Which excitation classes a density-matrix bound needs: disiloxane (H₃SiOSiH₃) with Si1–O at 1.9 Å, (8e, 8o)

The model geometry is D3d, with these bond lengths in Å: each Si–O 1.62; Si1–H1, Si1–H2, Si1–H3, Si2–H4, Si2–H5, Si2–H6 1.46. Angles: Si1–O–Si2 180°, H1–Si1–O 107°. Dihedrals: H1–Si1–Si2–H4 60°, H3–Si1–Si2–H4 180°. From there Si1–O is set to 1.9 Å, the pieces moving rigidly. H is the Coulomb Hamiltonian of 8 electrons in the 8 natural orbitals of a ¹A′ CASSCF/6-31G solution, with 17 inner orbitals (13 a′, 4 a″) kept full. This finite model is defined by its integrals in double precision, and its lower bounds say nothing about the continuum.

Orbitals (Cs labels; main atomic weights):
1 (a′): σ(Si–O, Si–H); Si1 3s 51%, H1/H2/H3 1s 37%
2 (a′): σ(Si1–O); O 2p 51%, Si1 3p 22%
3 (a′): σ(Si1–H1); Si1 3p 41%, H1 1s 38%
4 (a″): σ(Si1–H2, Si1–H3); H2/H3 1s 58%, Si1 3p 41%
5 (a′): σ*(Si–O, Si–H); Si1 3s 49%, H1/H2/H3 1s 42%
6 (a′): σ*(Si1–H1); Si1 3p 54%, H1 1s 28%
7 (a″): σ*(Si1–H2, Si1–H3); Si1 3p 54%, H2/H3 1s 42%
8 (a′): σ*(Si1–O); Si1 3p 60%, O 2p 14%, non-valence 13%

The determinant Φ with occupations |22220000⟩ lies at −656.0888 hartree. E is H's lowest singlet eigenvalue, in millihartree (mEh) from there, and −E will be called the correlation energy. If operators are sorted by whether each index is filled or empty in Φ, which classes tighten the lower bound?

Energy bounds are rounded outwards (lower ones down, upper ones up). The gaps and percentages that follow come from the printed numbers.

⟨H⟩ is linear in the one- and two-electron density matrices (the moments), so its minimum under conditions that every state obeys is a lower bound, here certified in interval arithmetic. The minimizing moments are called the optimum. With annihilators a, occupations n = a†a and their total N, ⟨B†B⟩ ≥ 0 for any linear combination B of monomials aa (D), a†a† (Q) or a†a (G). For aaa (T1) or a†aa (T2), the three-electron terms cancel in ⟨B†B + BB†⟩ ≥ 0. The moments are spin-invariant, and obey the sum rules ⟨X(N − 8)⟩ = ⟨XS_z⟩ = 0 for X = 1 or a†a.

Full CI (924 ¹A′ functions) gives a state Ψ with the leading weights |22220000⟩ 0.958, |20220002⟩ 0.0041, |22020200⟩ 0.0032, |22200020⟩ 0.0032, |12121100⟩ 0.0032, |12211010⟩ 0.0032 and occupations 1.986, 1.979, 1.975, 1.975, 0.031, 0.018, 0.018, 0.017. Ψ proves E ≤ −63.4710 and is numerically exact, so a lower bound's gap to that is its own slack. DQG gives E ≥ −74.23 in 0.3 s, a gap of 10.759 mEh, or 17% of the correlation energy.

Write o for an annihilator on the filled orbitals 1, 2, 3 and 4, and v for one on the empty 5, 6, 7 and 8. The column Φ has ⟨B†B⟩, or ⟨B†B + BB†⟩, in Φ for a monomial B on distinct spin orbitals. Moments are uncertified. Barring one class of monomials from the B of DQG gives:
class | monomials | Φ | E ≥ without it | factor on the gap
oo (D) | C(8,2) = 28 | 1 | −76.23 | ×1.19
ov (D) | 8×8 = 64 | 0 | −75.18 | ×1.09
vv (D) | C(8,2) = 28 | 0 | −76.43 | ×1.20
o†o† (Q) | C(8,2) = 28 | 0 | −76.65 | ×1.22
o†v† (Q) | 8×8 = 64 | 0 | −74.77 | ×1.05
v†v† (Q) | C(8,2) = 28 | 1 | −76.61 | ×1.22
o†o (G) | 8×8 = 64 | 0 | −78.19 | ×1.37
o†v (G) | 8×8 = 64 | 0 | −106.1 | ×3.96
v†o (G) | 8×8 = 64 | 1 | −105.8 | ×3.93
v†v (G) | 8×8 = 64 | 0 | −79.44 | ×1.48

Without vv, the optimum violates D, for example on orbitals 3 [σ(Si1–H1)], 4 [σ(Si1–H2, Si1–H3)] and 5 [σ*(Si–O, Si–H)]. Take B₁ = a₃↓a₃↑, B₂ = a₄↓a₄↑ and B₃ = a₅↓a₅↑.
rounded mean of | Ψ | optimum
B₁†B₁ = n₃↑n₃↓ | 0.9827 | 0.9843
B₂†B₂ = n₄↑n₄↓ | 0.9827 | 0.9843
B₃†B₃ = n₅↑n₅↓ | 0.0062 | 0.0051
B₁†B₂ = a†₃↑a†₃↓a₄↓a₄↑ | 0.0032 | 0.0044
B₁†B₃ = a†₃↑a†₃↓a₅↓a₅↑ | −0.0450 | −0.0656
B₂†B₃ = a†₄↑a†₄↓a₅↓a₅↑ | −0.0450 | −0.0656
For B = B₁ + B₂ + 11B₃, the last column gives ⟨B†B⟩ = 0.9843 + 0.9843 + 121×0.0051 + 2×0.0044 − 22×0.0656 − 22×0.0656 = −0.2919, against 0.7420 in Ψ.

Without o†o†, the optimum violates Q, for example on orbitals 1 [σ(Si–O, Si–H)], 2 [σ(Si1–O)] and 8 [σ*(Si1–O)]. Take B₁ = a†₈↑a†₈↓, B₂ = a†₂↑a†₂↓ and B₃ = a†₁↑a†₁↓.
rounded mean of | Ψ | optimum
B₁†B₁ = (1−n₈↑)(1−n₈↓) = 1 − n₈↑ − n₈↓ + n₈↑n₈↓ | 0.9879 | 0.9876
B₂†B₂ = (1−n₂↑)(1−n₂↓) = 1 − n₂↑ − n₂↓ + n₂↑n₂↓ | 0.0080 | 0.0105
B₃†B₃ = (1−n₁↑)(1−n₁↓) = 1 − n₁↑ − n₁↓ + n₁↑n₁↓ | 0.0019 | 0.0069
B₁†B₂ = a₈↓a₈↑a†₂↑a†₂↓ = a†₂↑a†₂↓a₈↓a₈↑ | −0.0648 | −0.0747
B₁†B₃ = a₈↓a₈↑a†₁↑a†₁↓ = a†₁↑a†₁↓a₈↓a₈↑ | −0.0180 | −0.0537
B₂†B₃ = a₂↓a₂↑a†₁↑a†₁↓ = a†₁↑a†₁↓a₂↓a₂↑ | 0.0021 | −0.0013
For B = B₁ + 6B₂ + 7B₃, the last column gives ⟨B†B⟩ = 0.9876 + 36×0.0105 + 49×0.0069 − 12×0.0747 − 14×0.0537 − 84×0.0013 = −0.0537, against 0.5158 in Ψ.

Without o†v, the optimum violates G, for example on orbitals 2 [σ(Si1–O)], 3 [σ(Si1–H1)], 4 [σ(Si1–H2, Si1–H3)], 6 [σ*(Si1–H1)], 7 [σ*(Si1–H2, Si1–H3)] and 8 [σ*(Si1–O)]. Take B₁ = a†₆↑a₃↑, B₂ = a†₄↑a₇↑ and B₃ = a†₂↑a₈↑.
rounded mean of | Ψ | optimum
B₁†B₁ = n₃↑(1−n₆↑) = n₃↑ − n₃↑n₆↑ | 0.984 | 0.982
B₂†B₂ = (1−n₄↑)n₇↑ = n₇↑ − n₄↑n₇↑ | 0.006 | 0.017
B₃†B₃ = (1−n₂↑)n₈↑ = n₈↑ − n₂↑n₈↑ | 0.006 | 0.016
B₁†B₂ = a†₃↑a₆↑a†₄↑a₇↑ = a†₃↑a†₄↑a₇↑a₆↑ | −0.007 | −0.128
B₁†B₃ = a†₃↑a₆↑a†₂↑a₈↑ = −a†₂↑a†₃↑a₈↑a₆↑ | −0.002 | −0.125
B₂†B₃ = a†₇↑a₄↑a†₂↑a₈↑ = −a†₂↑a†₇↑a₈↑a₄↑ | 0.001 | 0.000
For B = B₁ + 3B₂ + 3B₃, the last column gives ⟨B†B⟩ = 0.982 + 9×0.017 + 9×0.016 − 6×0.128 − 6×0.125 + 18×0.000 = −0.239, against 1.056 in Ψ.

Now add one three-index class to DQG. An eigenvalue is the least value of a condition's mean square over B with coefficients of norm 1, here at the DQG optimum (– if above −10⁻⁵).
class | monomials | Φ | eigenvalue | E ≥ | gap closed
ooo (T1) | C(8,3) = 56 | 1 | – | −74.23 | 0%
oov (T1) | C(8,2)×8 = 224 | 0 | −0.0031 | −72.18 | 19%
ovv (T1) | 8×C(8,2) = 224 | 0 | −0.0041 | −72.23 | 19%
vvv (T1) | C(8,3) = 56 | 1 | – | −74.23 | 0%
o†oo (T2) | 8×C(8,2) = 224 | 0 | −0.0040 | −73.83 | 3.7%
o†ov (T2) | 8×8×8 = 512 | 0 | −0.0041 | −72.17 | 19%
o†vv (T2) | 8×C(8,2) = 224 | 1 | – | −74.23 | 0%
v†oo (T2) | 8×C(8,2) = 224 | 1 | – | −74.23 | 0%
v†ov (T2) | 8×8×8 = 512 | 0 | −0.0034 | −72.15 | 19%
v†vv (T2) | 8×C(8,2) = 224 | 0 | −0.0021 | −74.01 | 2.0%

Within v†ov, the DQG optimum violates T2, for example on orbitals 2 [σ(Si1–O)], 5 [σ*(Si–O, Si–H)], 6 [σ*(Si1–H1)] and 8 [σ*(Si1–O)]. Take B₁ = a†₆↑a₅↑a₂↑ and B₂ = a†₆↑a₈↑a₂↑ (braces are anticommutators).
rounded mean of | Ψ | DQG
{B₁†, B₁} = n₂↑n₅↑(1−n₆↑) + (1−n₂↑)(1−n₅↑)n₆↑ = n₆↑ + n₂↑n₅↑ − n₂↑n₆↑ − n₅↑n₆↑ | 0.0125 | 0.0053
{B₂†, B₂} = n₂↑(1−n₆↑)n₈↑ + (1−n₂↑)n₆↑(1−n₈↑) | 0.0027 | −0.0001
{B₁†, B₂} = [n₂↑(1−n₆↑) − (1−n₂↑)n₆↑]a†₅↑a₈↑ = (n₂↑ − n₆↑)a†₅↑a₈↑ | 0.0035 | 0.0018
The last column's −0.0001 for B₂ is already impossible, and the cross term makes it worse. For B = B₁ − 2B₂, ⟨B†B + BB†⟩ = 0.0053 − 4×0.0001 − 4×0.0018 = −0.0023, against 0.0093 in Ψ. Alone, this 2×2 block gains next to nothing.

Two classes in the same B also bring their cross terms. The best six of the 21 pairs within T1 or T2:
pair | their separate shares | E ≥ | gap closed
o†vv with v†ov | 0% and 19% | −66.18 | 75%
ooo with ovv | 0% and 19% | −66.59 | 71%
o†ov with v†oo | 19% and 0% | −66.59 | 71%
oov with vvv | 19% and 0% | −66.66 | 70%
v†oo with v†vv | 0% and 2.0% | −69.37 | 45%
o†oo with o†vv | 3.7% and 0% | −69.93 | 40%

Across o†vv and v†ov, the DQG optimum violates T2, for example on orbitals 2 [σ(Si1–O)], 5 [σ*(Si–O, Si–H)] and 8 [σ*(Si1–O)]. Take B₁ = a†₂↓a₈↑a₅↑ and B₂ = a†₅↓a₈↑a₂↑.
rounded mean of | Ψ | DQG
{B₁†, B₁} = (1−n₂↓)n₅↑n₈↑ + n₂↓(1−n₅↑)(1−n₈↑) = n₂↓ − n₂↓n₅↑ − n₂↓n₈↑ + n₅↑n₈↑ | 0.9754 | 0.9870
{B₂†, B₂} = n₂↑(1−n₅↓)n₈↑ + (1−n₂↑)n₅↓(1−n₈↑) | 0.0029 | 0.0003
{B₁†, B₂} = −[n₈↑ + (1−n₈↑)]a†₅↑a†₅↓a₂↓a₂↑ = −a†₅↑a†₅↓a₂↓a₂↑ | 0.0334 | 0.0444
In the last column the cross term's size exceeds the Cauchy–Schwarz limit √(0.9870×0.0003) = 0.0172. For B = B₁ − 15B₂, ⟨B†B + BB†⟩ = 0.9870 + 225×0.0003 − 30×0.0444 = −0.2775, against 0.6259 in Ψ. Alone, this 2×2 block gives E ≥ −74.08, closing 1.4% of the gap.

Across ooo and ovv, the DQG optimum violates T1, for example on orbitals 1 [σ(Si–O, Si–H)], 2 [σ(Si1–O)] and 8 [σ*(Si1–O)]. Take B₁ = a₂↓a₂↑a₁↑ and B₂ = a₈↓a₈↑a₁↑.
rounded mean of | Ψ | DQG
{B₁†, B₁} = n₁↑n₂↑n₂↓ + (1−n₁↑)(1−n₂↑)(1−n₂↓) = 1 − n₁↑ − n₂↑ − n₂↓ + n₁↑n₂↑ + n₁↑n₂↓ + n₂↑n₂↓ | 0.9816 | 0.9906
{B₂†, B₂} = n₁↑n₈↑n₈↓ + (1−n₁↑)(1−n₈↑)(1−n₈↓) | 0.0096 | 0.0045
{B₁†, B₂} = [n₁↑ + (1−n₁↑)]a†₂↑a†₂↓a₈↓a₈↑ = a†₂↑a†₂↓a₈↓a₈↑ | −0.0648 | −0.0793
In the last column the cross term's size exceeds the Cauchy–Schwarz limit √(0.9906×0.0045) = 0.0668. For B = B₁ + 10B₂, ⟨B†B + BB†⟩ = 0.9906 + 100×0.0045 − 20×0.0793 = −0.1454, against 0.6456 in Ψ. Alone, this 2×2 block gives E ≥ −74.21, closing 0.2% of the gap.

From the best pair, classes are added according to the eigenvalue that they expose at the last optimum.
added | eigenvalue | spin-adapted operators | E ≥ | gap over −E | DQG gap closed | seconds
o†vv, v†ov | −0.0099 | 280 | −66.18 | 4.3% | 75% | 0.5
o†oo | −0.0020 | 368 | −64.894 | 2.2% | 87% | 1.0
o†ov | −0.0011 | 560 | −64.104 | 1.0% | 94% | 3.1
v†vv | −0.00018 | 648 | −63.702 | 0.36% | 98% | 3.5
v†oo | −0.00005 | 736 | −63.5296 | 0.092% | 99.5% | 4.3
ooo, oov, ovv, vvv | not calculated | 960 | −63.5296 | 0.092% | 99.5% | 4.3

With 29% of the operators, o†vv and v†ov bring 75% of what all of T1 and T2 bring.